The spin of three strongly repelling electrons on a seven-site cluster with 11 bonds

The seven sites have one orbital each, and the 11 bonds are 1–2–3–4–5, 1–5, 1–6, 1–7, 2–6, 2–7, 3–6 and 3–7. The Hamiltonian is H = −t Σ hᵢⱼ + U Σ nᵢ↑nᵢ↓, where hᵢⱼ = Σσ (c†ᵢσ cⱼσ + h.c.) hops along a bond. Here t = −1, so energies are in units of |t|.

This finite Hubbard model holds three electrons, and E(S) is its lowest energy with total spin S. Which spin does the ground state have at large U, and from which U on can that be proved?

Each U that suffices for the proof is rounded up, as are bounds marked ≤, and any U up to which a trial state wins is rounded down. Ratios and percentages come from the printed numbers.

The one-electron levels are −2.16925, −1.61803, −1.28369, 0, 0.61803, 1.05768 and 3.39526. The fully polarized state fills the lowest three, for an energy of −5.0710 at any U. Let T be the hopping, P project on states with no doubly occupied site, and Q = 1 − P. At U = ∞ only PTP is left.

S | multiplets in P | in Q | lowest of T | lowest of PTP
1/2 | 70 | 42 | −5.9565 | −4.7867
3/2 | 35 | 0 | −5.0710 | −5.0710

The quartet wins at U = ∞, and since that state feels no repulsion, its energy E* ≈ −5.0710 is an upper bound at every U. For another spin, let γ be the height of PTP above E*, and κ the depth of T below E*, so that Q(H − E*)Q ≥ U − κ. With B = QTP, the Schur complement shows that this spin lies above E* once U > κ + ‖B(PTP − E*)⁻¹B†‖, and more crudely once U > κ + ‖B‖²/γ. For S = 1/2 the crude value is about 0.8855 + 15.76/0.2843. Keeping all of QHQ gives the exact U at which the spin passes E*. Each value is rounded up and verified (0.02 s in all), and covers every larger U.

S | κ | γ | ‖B‖² | U that suffices: crude | with the resolvent | with all of QHQ
1/2 | 0.8855 | 0.2843 | 15.76 | 56.4 | 10.7 | 6.42

So the ground state is a quartet for every U ≥ 6.42. The crude test asks for 8.8 times that, and the resolvent for 1.67 times. Trial states show where full polarization fails. Moving the top electron to the lowest orbital with its spin reversed gains 0.8856, and costs U times the double occupancy Σ⟨nᵢ↑⟩⟨nᵢ↓⟩ = 2×0.408×0.270 + 0.004×0.004 + 2×0.389×0.027 + 2×0.201×0.201 ≈ 0.322. A Gutzwiller factor g on the doubly occupied amplitudes trades one for the other.

g | ⟨T⟩ − E* ≤ | double occupancy ≤ | beats E* for U <
1 | −0.8855 | 0.32195 | 2.75
0.7 | −0.7484 | 0.18875 | 3.96
0.5 | −0.4658 | 0.10611 | 4.38
0.3 | −0.0029 | 0.04099 | 0.070
0.2 | 0.2942 | 0.01864 | never

The best state with one reversed spin beats E* up to U = 6.4. The threshold for full polarization therefore lies between 6.4 and 6.42. The table's best Gutzwiller state gets to 68% of the latter. Uncertified values of E(S) − E*, for the spins that depend on U, are:

U | S = 1/2
0.5 | −0.736
1 | −0.608
2 | −0.406
5 | −0.076
10 | 0.104
20 | 0.195

Other electron numbers N < 7 go the same way.

N | E* | other S | κ | γ | ‖B‖² | U with the resolvent | with all of QHQ
2 | −3.7873 (S = 1) | 0 | 0.5512 | 0.3515 | 14.04 | 9.51 | 5.17
4 | −5.4188 (S = 1) | 0 | 2.1558 | 0.1212 | 21.00 | 51.9 | 47.1
4 | the same | 2 | −0.3478 | 0.3478 | 0.00 | 0 | 0
5 | −4.8334 (S = 3/2) | 1/2 | 4.0249 | 0.1447 | 22.05 | 79 | 73.6
5 | the same | 5/2 | −0.3805 | 0.3805 | 0.00 | 0 | 0
6 | −3.3953 (S = 3) | 0 | 6.7466 | 0.4508 | 24.38 | 38.4 | 31
6 | the same | 1 | 5.4630 | 0.0423 | 21.59 | 147 | 141
6 | the same | 2 | 3.2269 | 0.0256 | 14.90 | 124 | 120